Lowest level of a dodecomino with free and attractive walls

· A B C ·
D E F G H
I J K L ·

In the union of these 12 unit squares, a particle has the energy ∫|∇ψ|² + ∮αψ², so that ∂ψ/∂n + αψ = 0 on the boundary. Here α = −1 along the top of D and the bottom of H; and α = 0 (free, or Neumann) on every other wall. Bound the lowest eigenvalue λ, in the continuum. Then bound the probabilities of some well-occupied squares.

Bounds, including those on probabilities, are rounded outwards (lower ones down, upper ones up). Gaps and the probabilities' ranges come from the printed bounds.

A constant ψ gives λ ≤ (−1×2)/12 = −1/6. Along a straight run of squares, the energy per unit probability is at least the lowest level of an interval with the same length and end coefficients.

direction | runs | length | α at the ends | level ≥
along x | ABC | 3 | 0, 0 | 0
along x | DEFGH | 5 | 0, 0 | 0
along x | IJKL | 4 | 0, 0 | 0
along y | AEJ, BFK, CGL | 3 | 0, 0 | 0
along y | DI | 2 | −1, 0 | −1.067
along y | H | 1 | −1, 0 | −1.440

No square's two runs are cheaper than H's, so slicing gives λ ≥ −1.44.

From above, try a piecewise bilinear ψ with these corner values:

 ·  5  5  5  5  ·
14  7  5  5  8 11
 6  6  5  5 10 20
 5  5  5  6  6  ·

Summed over A to L, ∫|∇ψ|² = (16 + 0 + 36 + 244 + 16 + 0 + 106 + 484 + 6 + 4 + 4 + 76)/6 = 496/3 and ∫ψ² = (1096 + 900 + 1206 + 2560 + 1198 + 900 + 1816 + 5632 + 1092 + 994 + 994 + 1672)/36 = 5015/9. The integral of ψ² is 1043/3 where α = −1. So λ ≤ −1641/5015 ≤ −0.3272.

Hersch's method gives each shared edge its own number p, and adds p∫ψ² over that edge to the energy on one side and −p∫ψ² on the other, which changes nothing in total. Each square then separates into intervals with these Robin coefficients at their ends (α at walls), and λ is at least the lowest square's level. The table gives each interval's two coefficients and its ground state, with rounded constants and coordinates measured within the square, and adds up the exact levels, each rounded down.

square | x ends: ground state | y ends: ground state | level ≥
A | (0, −0.14): cosh(0.383x) | (−0.35, 0): cosh(0.628(1−y)) | −0.147 − 0.395 = −0.542
B | (0.14, −0.54): cosh(0.739x + 0.19) | (0, 0): 1 | −0.546
C | (0.54, 0): cos(0.675(1−x)) | (−0.76, 0): cosh(0.999(1−y)) | 0.455 − 0.998 = −0.543
D | (0, 0.79): cos(0.787x) | (0.53, −1): cosh(1.08y + 0.54) | 0.619 − 1.171 = −0.552
E | (−0.79, −0.14): cosh(1.07(1−x) − 0.13) | (0.3, 0.35): cos(0.785y − 0.37) | −1.152 + 0.615 = −0.537
F | (0.14, −0.54): cosh(0.739x + 0.19) | (0, 0): 1 | −0.546
G | (0.54, −1.3): cosh(1.37x + 0.42) | (0.76, 0.76): cos(1.16y − 0.58) | −1.890 + 1.345 = −0.545
H | (1.3, 0): cos(0.943(1−x)) | (−1, 0): cosh(1.20(1−y)) | 0.889 − 1.440 = −0.551
I | (0, 0.09): cos(0.296x) | (0, −0.53): cosh(0.799y) | 0.087 − 0.639 = −0.552
J | (−0.09, −0.12): cosh(0.463x − 0.20) | (0, −0.3): cosh(0.577y) | −0.214 − 0.333 = −0.547
K | (0.12, −0.53): cosh(0.739x + 0.16) | (0, 0): 1 | −0.546
L | (0.53, 0): cos(0.670(1−x)) | (0, −0.76): cosh(0.999y) | 0.448 − 0.998 = −0.550

Hence λ ≥ −0.552, set by D and I. Subdividing tightens this. Each row below uses the optimal p on its grid for the lower bound, and Rayleigh–Ritz with piecewise biquadratic functions for the upper one. Graded parts grow as 1:3:5:… from both ends.

parts per side | numbers p | functions | lower | upper | gap/(−upper) | time
1 | 16 | 65 | −0.549 | −0.468 | 17% | 10 ms
2 equal | 80 | 225 | −0.522 | −0.480 | 8.8% | 30 ms
4 graded | 352 | 833 | −0.499 | −0.487 | 2.5% | 40 ms
8 graded | 1472 | 3201 | −0.4915 | −0.4885 | 0.61% | 0.1 s
16 graded | 6016 | 12545 | −0.48953 | −0.48876 | 0.16% | 0.8 s

Add a potential ±v where the ground state has probability P. As a trial state it gives λ(±v) ≤ λ ± vP, so with λ ≤ −0.48876, Hersch's lower bounds on λ(+v) and λ(−v) confine P.

place | v | λ(+v) ≥ | λ(−v) ≥ | proved range of P | best trial state
H | 0.05 | −0.46334 | −0.51934 | 50.8% to 61.2% | 56.0%
G | 0.2 | −0.46987 | −0.51159 | 9.4% to 11.5% | 10.4%
D | 0.1 | −0.48491 | −0.49799 | 3.8% to 9.3% | 6.3%
L | 0.2 | −0.47828 | −0.50342 | 5.2% to 7.4% | 6.3%